Cutting planes from counting electrons and coupling spins: 7 electrons in 7 orbitals of the radical cation of Dewar benzene

C₆H₆⁺, the radical cation of Dewar benzene (SMILES C1=CC2C=CC12, with its heavy atoms numbered from the left). Bond lengths in Å: C1–C2, C4–C5 1.35; C2–C3, C3–C4, C5–C6, C1–C6 1.49; C3–C6 1.68. We keep 7 electrons in 7 localized ROHF/6-31G orbitals of the doublet, and freeze the other 34. Filled in the mean field: 1 = σ(C1–C2), 2 = σ(C4–C5), 3 = π(C4–C5). Half filled: 4 = p(C1) + p(C2) − p(C3) + p(C4) + p(C5) + p(C6). Empty: 5 = π*(C4–C5), 6 = σ*(C1–C2), 7 = σ*(C4–C5).

H = Σ h_pq E_pq + ½ Σ (pq|rs)(E_pq E_rs − δ_qr E_ps), where E_pq = a_p†a_q + b_p†b_q, and a and b annihilate up and down electrons. Our bounds are for this finite model, defined by these rounded integrals, with h_pq = h_qp, (pq|rs) = (qp|rs) = (rs|pq) and all others zero. Repulsion integrals under 2 were replaced by their mean field. All energies are in millihartree.
h11 = −2972, h22 = −3405, h33 = −2618, h44 = −2393, h55 = −2363, h66 = −1697, h77 = −2133, h12 = −8, h13 = −29, h14 = −24, h23 = 42, h24 = −52, h34 = −70, h56 = 14, h57 = 12, h67 = −6
(11|11) = 753, (11|22) = 190, (11|33) = 217, (11|44) = 317, (11|55) = 191, (11|66) = 675, (11|77) = 188, (22|22) = 753, (22|33) = 456, (22|44) = 317, (22|55) = 515, (22|66) = 188, (22|77) = 675, (33|33) = 392, (33|44) = 313, (33|55) = 420, (33|66) = 216, (33|77) = 444, (44|44) = 336, (44|55) = 299, (44|66) = 313, (44|77) = 313, (55|55) = 499, (55|66) = 190, (55|77) = 522, (66|66) = 659, (66|77) = 187, (77|77) = 659
(13|13) = 2, (14|14) = 17, (16|16) = 148, (23|23) = 46, (24|24) = 17, (25|25) = 24, (27|27) = 148, (34|34) = 56, (35|35) = 107, (37|37) = 21, (45|45) = 33, (46|46) = 8, (47|47) = 8, (57|57) = 40
(11|13) = −6, (11|14) = 33, (11|23) = −6, (11|24) = −5, (11|34) = −48, (11|56) = −2, (11|57) = −5, (22|14) = −5, (22|23) = −18, (22|24) = 33, (22|34) = 90, (22|57) = −5, (33|13) = 2, (33|14) = −3, (33|23) = −13, (33|24) = 10, (33|34) = 35, (33|57) = −7, (44|13) = 2, (44|14) = 6, (44|23) = 4, (44|24) = 6, (44|34) = −29, (44|57) = 3, (55|14) = −5, (55|23) = −13, (55|24) = 15, (55|34) = 75, (55|57) = −5, (66|13) = −5, (66|14) = 28, (66|23) = −5, (66|24) = −5, (66|34) = −47, (66|56) = −2, (66|57) = −5, (77|14) = −5, (77|23) = −13, (77|24) = 28, (77|34) = 84, (77|57) = −3
(13|14) = −4, (13|34) = −2, (14|34) = −3, (16|27) = −4, (16|35) = −6, (16|36) = −3, (16|45) = −5, (16|46) = 9, (23|24) = 22, (23|34) = −4, (23|57) = 39, (24|34) = 7, (24|57) = 20, (25|27) = −3, (25|35) = −6, (25|37) = 21, (25|47) = 11, (27|35) = 95, (27|45) = 52, (27|47) = 9, (35|45) = 56, (35|47) = 3, (36|46) = −2, (37|45) = 3, (37|47) = 10, (45|47) = 4

How far can a lower bound on the energy E of the lowest doublet be raised by linear inequalities that can be derived by hand, with no new matrix conditions? The variational 2-RDM (two-electron reduced density matrix) lower bound, or bootstrap, is a semidefinite program. Its unknowns are the one- and two-body moments (expectation values), and it minimizes ⟨H⟩ under conditions that the true state meets. The moments that it finds, the minimizer, need not be those of any state. They can be taken real, and averaged over spin rotations and the changes of orbitals' signs that leave H unchanged. For an open shell, averaging over rotations makes the program smaller but the bound weaker. We start with the sum rules ⟨N⟩ = 7, ⟨E_pq N⟩ = 7⟨E_pq⟩ and ⟨S²⟩ = ¾, and with ⟨O†O⟩ ≥ 0 for every O that removes two electrons (the P condition), adds two (Q) or moves one (G). At each step we try several further conditions, and keep the cheapest that gains at least three quarters as much as the best.

For orbital 1, say, n1 = E11, m1 = 2 − n1, q1 = n1 − 1, S1 is its spin, and z1, s1 and d1 project on zero, single and double occupation. A configuration lists the number of electrons in each orbital. The upper bound comes from a trial state, here the lowest doublet eigenvector, at −13377.945. Its main configurations, with their weights rounded down, are 2221000 95.4%, 2201200 1.6%, 2212000 0.71%, 2111101 0.68%, 2210200 0.58%, 0221020 0.34%. Numbers are computed in floating point unless they are called proved. Proved bounds are rounded outwards. Unproved energies and gains can be off by 1 in their last digit, as we round them so that they add up. Working uses the printed numbers, an expectation value given without working uses the unrounded moments, and a 0 may be a small number rounded.

Step 1. P, Q and G give −13380.645, which leaves a gap of 2.700. We show a few of the moments, rounded, in units of 10⁻⁴. We mostly pick ones that differ a lot from the trial state's, or that a test below depends on.
moment | meaning | trial state | minimizer
d5 | π*(C4–C5) doubly occupied | 232 | 270
m2n5 | holes in σ(C4–C5) times electrons in π*(C4–C5) | 96 | 163
m2n7 | holes in σ(C4–C5) times electrons in σ*(C4–C5) | 207 | 234
S2·S5 | spin correlation of σ(C4–C5) and π*(C4–C5) | 19 | 36
S3·S4 | spin correlation of π(C4–C5) and orbital 4 | 0 | −85
S4·S5 | spin correlation of orbital 4 and π*(C4–C5) | 1 | 98
E53E54 | electrons from π(C4–C5) to π*(C4–C5) and from orbital 4 to π*(C4–C5) | −867 | −1048
Against the trial state, the minimizer changes the terms of H that move no electrons by +4.58. Among the others, it saves most on moving two electrons from π(C4–C5) and orbital 4 to π*(C4–C5) (−2.02), then an electron from π(C4–C5) to orbital 4 (−1.68), then a pair from σ(C4–C5) to σ*(C4–C5) (−1.26).

To find the numbered tests, we scan thousands of simple inequalities at the minimizer, and pick a few that it breaks, favouring short ones with a large estimated gain.

(1) W = S3·S5 − S4·S5 vanishes unless π*(C4–C5) has an unpaired electron. If only orbital 3 has one too, W ≥ −¾, and if only 4 has, W ≥ −¼. If both have, W is 0 in the quartet and ±½√3 in the doublets. So, rounding down, W ≥ −⅞ s5.
⟨⅞ s5 + S3·S5 − S4·S5⟩ = ⅞(53) + (−34) − 98 ≈ −86, which is impossible. The trial state gives 29.5. Mixing in 86/115.5 ≈ 74% of the trial state would repair it, so alone it can close at most that much of the gap.

(2) An odd number of electrons in σ(C4–C5), π*(C4–C5) and σ*(C4–C5) leaves a net spin. With Y = m2 − n5 − n7 + 1 and T = S2 + S5 + S7, Y + 2Tz is odd, so its square is at least 1, and averaging over rotations gives 3Y² + 4T² ≥ 3.
⟨Y²⟩ = ⟨1 + 3 m2 − n5 − n7 + 2 z2 + 2 d5 + 2 d7 − 2 m2n5 − 2 m2n7 + 2 n5n7⟩ = 10000 + 3(157) − 594 − 157 + 2(45) + 2(270) + 2(41) − 2(163) − 2(234) + 2(109) = 9856
⟨T²⟩ = ⟨¾ s2 + ¾ s5 + ¾ s7 + 2 S2·S5 + 2 S2·S7 + 2 S5·S7⟩ = ¾(67) + ¾(53) + ¾(75) + 2(36) + 2(−47) + 2(−36) ≈ 52
⟨3Y² + 4T² − 3⟩ = 3(9856) + 4(52) − 30000 = −224, which is impossible. The trial state gives 0.2.

(3) The spin of σ(C4–C5) can couple to π*(C4–C5) only while that holds one electron, and S2·S5 is −¾ in a singlet and ¼ in a triplet. So S2·S5 ≤ ¼ s5.
⟨¼ s5 − S2·S5⟩ = ¼(53) − 36 = −22.75, which is impossible. The trial state gives 1.3.

A condition's cost is its number of Lagrange multipliers: one for an equation or inequality, and r(r + 1)/2 for each spin block with r rows, which makes 3724 for P, Q and G. Its gain is the rise in the bound when we add it and solve again.
condition | cost | gain
(1) alone | 1 | 0.108
(2) alone | 1 | 0.102
(3) alone | 1 | 0.185
(1), (2) and (3) | 3 | 0.240
(2) for every choice of orbitals | 35 | 0.124
(3) for every choice of orbitals | 42 | 0.282
(1) for every choice of orbitals | 210 | 0.252
We keep (1), (2) and (3), and the gap falls to 2.460.

Step 2.
moment | meaning | trial state | minimizer
d7 | σ*(C4–C5) doubly occupied | 33 | 41
S3·S4 | spin correlation of π(C4–C5) and orbital 4 | 0 | −43
S4·S5 | spin correlation of orbital 4 and π*(C4–C5) | 1 | 43
S4·S6 | spin correlation of orbital 4 and σ*(C1–C2) | 0 | 13
E72E53 | electrons from σ(C4–C5) to σ*(C4–C5) and from π(C4–C5) to π*(C4–C5) | −1503 | −1573

(4) The spin of σ*(C4–C5) can't pair fully with σ(C4–C5) and π*(C4–C5) at once. They have spin j ≤ 1, and its product with a spin ½ is at least −(j + 1)/2. So S7·(S2 + S5) ≥ −s7.
⟨s7 + S2·S7 + S5·S7⟩ = 75 + (−48) + (−38) = −11, which is impossible. The trial state gives 1.2.

(5) An odd number of electrons in orbital 4 leaves a net spin. With Y = q4 and T = S4 − 2 S6, Y + 2Tz is odd, so 3Y² + 4T² ≥ 3.
⟨Y²⟩ = ⟨1 − s4⟩ = 10000 − 9785 = 215
⟨T²⟩ = ⟨¾ s4 + 3 s6 − 4 S4·S6⟩ = ¾(9785) + 3(0) − 4(13) ≈ 7287
⟨3Y² + 4T² − 3⟩ = 3(215) + 4(7287) − 30000 = −207, which is impossible. The trial state gives 4.9.

(6) While orbital 4 holds one electron, the other orbitals have spin 0 or 1, to make ½ in all. Then S4·S = ½(S² + S4² − (S − S4)²) is ¾ or −¼. So S4·S ≤ ¾ s4.
⟨S4·S⟩ = ⟨¾ s4 + S1·S4 + S2·S4 + S3·S4 + S4·S5 + S4·S6 + S4·S7⟩ = ¾(9785) + 6 + 8 + (−43) + 43 + 13 + 18 ≈ 7384
⟨¾ s4 − S4·S⟩ = ¾(9785) − 7384 ≈ −45, which is impossible. The trial state gives 0.1.

condition | cost | gain
(4) alone | 1 | 0.058
(5) alone | 1 | 0.015
(6) alone | 1 | 0.063
(4), (5) and (6) | 3 | 0.132
(6) for every choice of orbitals | 7 | 0.077
(5) for every choice of orbitals | 42 | 0.020
(4) for every choice of orbitals | 105 | 0.075
We keep (4), (5) and (6), and the gap falls to 2.328.

Step 3.
moment | meaning | trial state | minimizer
z2 | σ(C4–C5) empty | 33 | 46
m2n7 | holes in σ(C4–C5) times electrons in σ*(C4–C5) | 207 | 238
n5n6 | electrons in π*(C4–C5) times electrons in σ*(C1–C2) | 4 | 72
S4·S5 | spin correlation of orbital 4 and π*(C4–C5) | 1 | 30
E53E54 | electrons from π(C4–C5) to π*(C4–C5) and from orbital 4 to π*(C4–C5) | −867 | −997

(7) W = 2 S2·S7 + S2·S3 vanishes unless σ(C4–C5) has an unpaired electron. If only orbital 7 has one too, W ≥ −3/2, and if only 3 has, W ≥ −¾. If both have, W is ¾ in the quartet and −¾ ± ½√3 in the doublets. So, rounding down, W ≥ −(13/8) s2.
⟨(13/8) s2 + 2 S2·S7 + S2·S3⟩ = (13/8)(66) + 2(−49) + (−32) = −22.75, which is impossible. The trial state gives 9.3. So alone it can close at most 22.75/32.05 ≈ 71% of the gap.

(8) An odd number of electrons in σ(C4–C5), orbital 4 and σ*(C4–C5) leaves a net spin. With Y = m2 − q4 − n7 and T = S2 + S4 + S7, Y + 2Tz is odd, so 3Y² + 4T² ≥ 3.
⟨Y²⟩ = ⟨1 + m2 + n7 + 2 z2 − s4 + 2 d7 − 2 m2q4 − 2 m2n7 + 2 q4n7⟩ = 10000 + 157 + 157 + 2(46) − 9869 + 2(39) − 2(12) − 2(238) + 2(−3) = 109
⟨T²⟩ = ⟨¾ s2 + ¾ s4 + ¾ s7 + 2 S2·S4 + 2 S2·S7 + 2 S4·S7⟩ = ¾(66) + ¾(9869) + ¾(79) + 2(−20) + 2(−49) + 2(−15) = 7342.5
⟨3Y² + 4T² − 3⟩ = 3(109) + 4(7342.5) − 30000 = −303, which is impossible. The trial state gives 133. So alone it can close at most 303/436 ≈ 69% of the gap.

(9) The spin of orbital 4 can couple to π*(C4–C5) only while that holds one electron. So S4·S5 ≤ ¼ s5.
⟨¼ s5 − S4·S5⟩ = ¼(69) − 30 = −12.75, which is impossible. The trial state gives 19.4. So alone it can close at most 12.75/32.15 ≈ 40% of the gap.

A triangle inequality says that the probabilities of an occupation pattern on three spin orbitals and of its opposite have a nonnegative sum.
condition | cost | gain
(7) alone | 1 | 0.052
(8) alone | 1 | 0.016
(9) alone | 1 | 0.008
(8) for every choice of orbitals | 35 | 0.019
(9) for every choice of orbitals | 42 | 0.018
(7) for every choice of orbitals | 210 | 0.057
all triangle inequalities | 728 | 0.055
We keep (7) alone, and the gap falls to 2.276.

Step 4.
moment | meaning | trial state | minimizer
d7 | σ*(C4–C5) doubly occupied | 33 | 40
S2·S7 | spin correlation of σ(C4–C5) and σ*(C4–C5) | −47 | −49
S4·S5 | spin correlation of orbital 4 and π*(C4–C5) | 1 | 26
S4·S7 | spin correlation of orbital 4 and σ*(C4–C5) | 0 | −46
E53E54 | electrons from π(C4–C5) to π*(C4–C5) and from orbital 4 to π*(C4–C5) | −867 | −1008
Against the trial state, the minimizer changes the terms of H that move no electrons by +2.64. Among the others, it saves most on moving two electrons from π(C4–C5) and orbital 4 to π*(C4–C5) (−1.57), then two electrons from σ(C4–C5) and π(C4–C5) to π*(C4–C5) and σ*(C4–C5) (−1.19), then a pair from σ(C4–C5) to σ*(C4–C5) (−1.04).

(10) W = 8 S2·S7 + 5 S5·S7 vanishes unless σ*(C4–C5) has an unpaired electron. If only orbital 2 has one too, W ≥ −6, and if only 5 has, W ≥ −15/4. If both have, W is 13/4 in the quartet and −27/4 or ¼ in the doublets. So W ≥ −(27/4) s7.
⟨(27/4) s7 + 8 S2·S7 + 5 S5·S7⟩ = (27/4)(76) + 8(−49) + 5(−27) = −14, which is impossible. The trial state gives 5.7. So alone it can close at most 14/19.7 ≈ 71% of the gap.

(11) An odd number of electrons in σ(C4–C5), orbital 4 and σ*(C4–C5) leaves a net spin. With Y = m2 − q4 − n7 and T = S2 + S4 − 2 S6 + S7, Y + 2Tz is odd, so 3Y² + 4T² ≥ 3.
⟨Y²⟩ = ⟨1 + m2 + n7 + 2 z2 − s4 + 2 d7 − 2 m2q4 − 2 m2n7 + 2 q4n7⟩ = 10000 + 159 + 157 + 2(43) − 9881 + 2(40) − 2(6) − 2(238) + 2(−9) = 95
⟨T²⟩ = ⟨¾ s2 + ¾ s4 + 3 s6 + ¾ s7 + 2 S2·S4 − 4 S2·S6 + 2 S2·S7 − 4 S4·S6 + 2 S4·S7 − 4 S6·S7⟩ = ¾(72) + ¾(9881) + 3(1) + ¾(76) + 2(8) − 4(1) + 2(−49) − 4(0) + 2(−46) − 4(1) ≈ 7343
⟨3Y² + 4T² − 3⟩ = 3(95) + 4(7343) − 30000 = −343, which is impossible. The trial state gives 138. So alone it can close at most 343/481 ≈ 71% of the gap.

(12) The spin of σ*(C4–C5) can't pair fully with σ(C4–C5), orbital 4 and π*(C4–C5) at once. They have spin j ≤ 3/2. So S7·(S2 + S4 + S5) ≥ −(5/4) s7.
⟨(5/4) s7 + S2·S7 + S4·S7 + S5·S7⟩ = (5/4)(76) + (−49) + (−46) + (−27) = −27, which is impossible. The trial state gives 21.6. So alone it can close at most 27/48.6 ≈ 56% of the gap.

condition | cost | gain
(10) alone | 1 | 0.024
(11) alone | 1 | 0.014
(12) alone | 1 | 0.006
(8) for every choice of orbitals | 35 | 0.020
(10) for every choice of orbitals | 210 | 0.033
all triangle inequalities | 728 | 0.039
We keep (10) for every choice of orbitals, and the gap falls to 2.243.

Step 5.
moment | meaning | trial state | minimizer
m2n7 | holes in σ(C4–C5) times electrons in σ*(C4–C5) | 207 | 239
S4·S5 | spin correlation of orbital 4 and π*(C4–C5) | 1 | 25
S4·S7 | spin correlation of orbital 4 and σ*(C4–C5) | 0 | −29
E53E54 | electrons from π(C4–C5) to π*(C4–C5) and from orbital 4 to π*(C4–C5) | −867 | −1007
E72E53 | electrons from σ(C4–C5) to σ*(C4–C5) and from π(C4–C5) to π*(C4–C5) | −1503 | −1564

(13) An odd number of electrons in σ(C4–C5), orbital 4 and σ*(C4–C5) leaves a net spin. With Y = m2 − q4 − n7 and T = 2 S1 − S2 − S4 − S7, Y + 2Tz is odd, so 3Y² + 4T² ≥ 3.
⟨Y²⟩ = ⟨1 + m2 + n7 + 2 z2 − s4 + 2 d7 − 2 m2q4 − 2 m2n7 + 2 q4n7⟩ = 10000 + 160 + 157 + 2(44) − 9877 + 2(40) − 2(6) − 2(239) + 2(−10) = 98
⟨T²⟩ = ⟨3 s1 + ¾ s2 + ¾ s4 + ¾ s7 − 4 S1·S2 − 4 S1·S4 − 4 S1·S7 + 2 S2·S4 + 2 S2·S7 + 2 S4·S7⟩ = 3(2) + ¾(72) + ¾(9877) + ¾(78) − 4(−1) − 4(3) − 4(−1) + 2(5) + 2(−47) + 2(−29) ≈ 7380
⟨3Y² + 4T² − 3⟩ = 3(98) + 4(7380) − 30000 = −186, which is impossible. The trial state gives 147. So alone it can close at most 186/333 ≈ 56% of the gap.

condition | cost | gain
(13) alone | 1 | 0.006
(8) for every choice of orbitals | 35 | 0.017
all triangle inequalities | 728 | 0.037
We keep all triangle inequalities, and the gap falls to 2.206.

Erdahl's T1 condition is ⟨O†O + OO†⟩ ≥ 0 for any sum O of products of three annihilators. The three-body terms cancel. T2 is like T1, but for products of a creator followed by two annihilators. T2′ extends T2 by letting each of its two squares add its own single annihilators, on any of the same orbitals, to O.
These five additions cost 945, and close 18% of the gap. Leaving out each addition in turn would lose 0.047, 0.018, 0.000, 0.031 and 0.037. So (7) could now be dropped. For comparison, P, Q and G would leave 0.559 with all of T1 at a cost of 6958, or 0.064 with all of T2′ at a cost of 74781. On top of all of T2′, our inequalities would add next to nothing.

For the member of the multiplet with Sz = S, which S₊ annihilates, instead of the average over rotations, P, Q and G alone would cost 10675 and leave an energy gap of 1.198.

For the conditions that we kept, the Lagrange multipliers write H as a constant plus terms with nonnegative expectation values (a sum-of-squares certificate, too long to print). Rounding them and the trial state, checking in exact arithmetic and rounding the result outwards proves −13380.151 ≤ E ≤ −13377.944.
Evaluating the certificate in the trial state shows where the remaining gap is, rounded so as to add up: 0.530 in P, 0.262 in Q, 1.264 in G, 0.019 in (1), (2) and (3), 0.042 in (10) for every choice of orbitals and 0.089 in all triangle inequalities. The other conditions have under 0.001 each.